Stark shift of dimethylcyanamide at 3 kV/cm

Treat dimethylcyanamide (SMILES CN(C)C#N) as a rigid rotor with principal axes a, b and c, ignoring nuclear spin and any torsion or inversion (whose tunnelling can average away a component of a real dipole). Its calculated dipole (B3LYP/def2-SVPD) is 4.99 D along the a axis and 0.08 D along the c axis. With no angular momentum about the field, a state is a function of the field's direction n = (x, y, z) in the frame (a, b, c). In GHz, with its rounded rotational constants, a coupling of 0.5034 per D·kV/cm and L = −i n×∇ on the unit sphere,

H = 8.88 L_x² + 4.18 L_y² + 2.97 L_z² − 7.54x − 0.12z.

Bound its lowest eigenvalue E, and how well 3 kV/cm orients the dipole. All claims are about this model, not about experiment.

Bounds, including derived ones and any figure marked "at least", are rounded outwards (lower ones down, upper ones up), and the field term's minimum is rounded down. Gaps and percentages come from the printed bounds.

The field term alone gives E ≥ −7.54096. To use the kinetic energy, take Barta's bound E ≥ min Hψ/ψ with ψ = exp(k·n). The linear part of this local energy is (7.15k_x − 7.54)x + (13.06k_z − 0.12)z, when k_y = 0, and the rest is −8.88(n×k)_x² − 4.18(n×k)_y² − 2.97(n×k)_z². Cancelling the linear part, with k ≈ (1.05, 0, 0.00919), proves E ≥ −4.65. The better choice k = (0.7, 0, 0.007) has

Hψ/ψ ≈ −2.535x − 0.0286z − 0.0002x² + 0.041xz − 1.4557y² − 2.0482z².

Add 2.051(x² + y² + z² − 1), which is zero, and complete the squares:

2.051(x + 0.009987z − 0.6181)² + 0.5953y² + 0.002595(z − 0.6284)² − 2.8354.

Done in exact fractions, this gives E ≥ −2.836.

From above, k = (0.87, 0, 0) has |⟨n⟩| = coth 2|k| − 1/(2|k|) = 0.488861, with |k| = 0.870000, and energy (0.488861/0.870000)(3.575·0.87² + 6.53·0² − 7.54·0.87 − 0.12·0). Hence E ≤ −2.165.

For a convergent ladder, keep the spherical harmonics up to J, and within the rest replace the field term by its minimum, about −7.54096. That lowers H and leaves only shell J + 1 coupled; higher shells lie above 2.97(J + 2)(J + 3) − 7.54096. At J = 0 the coupled levels solve E = −7.54²/[3(−0.391 − E)] − 0.12²/[3(5.519 − E)], the rest of shell 1 lies at 4.309, and the bound is the least of all these.

J | lower | Ritz (upper) | gap/|E| | time
0 | −4.6 | 0 | 211% | 4 ms
1 | −2.25 | −2.05 | 9.2% | 4 ms
2 | −2.1840 | −2.1817 | 0.11% | 5 ms
3 | −2.1835376 | −2.1835281 | 0.00044% | 5 ms
4 | −2.1835366 | −2.1835365 | 4.6×10⁻⁶% | 7 ms

So the exponentials miss E by 30% from below and 0.85% from above, and the ladder passes them at J = 1 and J = 2. Second-order perturbation theory, −(7.54²/7.15 + 0.12²/13.06)/3 = −2.651, is too low by at least 0.46. Harmonic libration about the field, with quanta 6.694 and 7.940, gives half their sum less 7.54096, or −0.224, too high by at least 1.9. Taken alone, the dipole along a gives [−2.1833, −2.1832] and the dipole along c gives [−0.00036753, −0.00036752]; their sum is too low by at least 3.0×10⁻⁵.

E is concave in the field, and its slope against the relative field is −√(7.54² + 0.12²)⟨cos⟩, for the angle between dipole and field. At 2.97 and 3.03 kV/cm it is at least −2.1463 and −2.22098, against at most −2.18353 midway. So (−2.1463 + 2.18353)/0.01 ≤ √(7.54² + 0.12²)⟨cos⟩ ≤ (−2.18353 + 2.22098)/0.01, and for dimethylcyanamide ⟨cos⟩ lies in [0.4937, 0.4967]. The last Ritz state has ⟨n⟩ = (0.495, 0, 0.005), uncertified, for a dipole along (1, 0, 0.016). The next eigenvalue of this H, 7.15 above E without a field, lies in [8.247865, 8.247866] by the last row's matrices, which is 10.4314 to 10.4315 above it.

Gaps and ratios use the printed bounds unless stated. Intermediate decimals and uncertified values are each rounded from full precision. The comparisons with E use the table's best bounds, which are tighter than the worked exponentials'.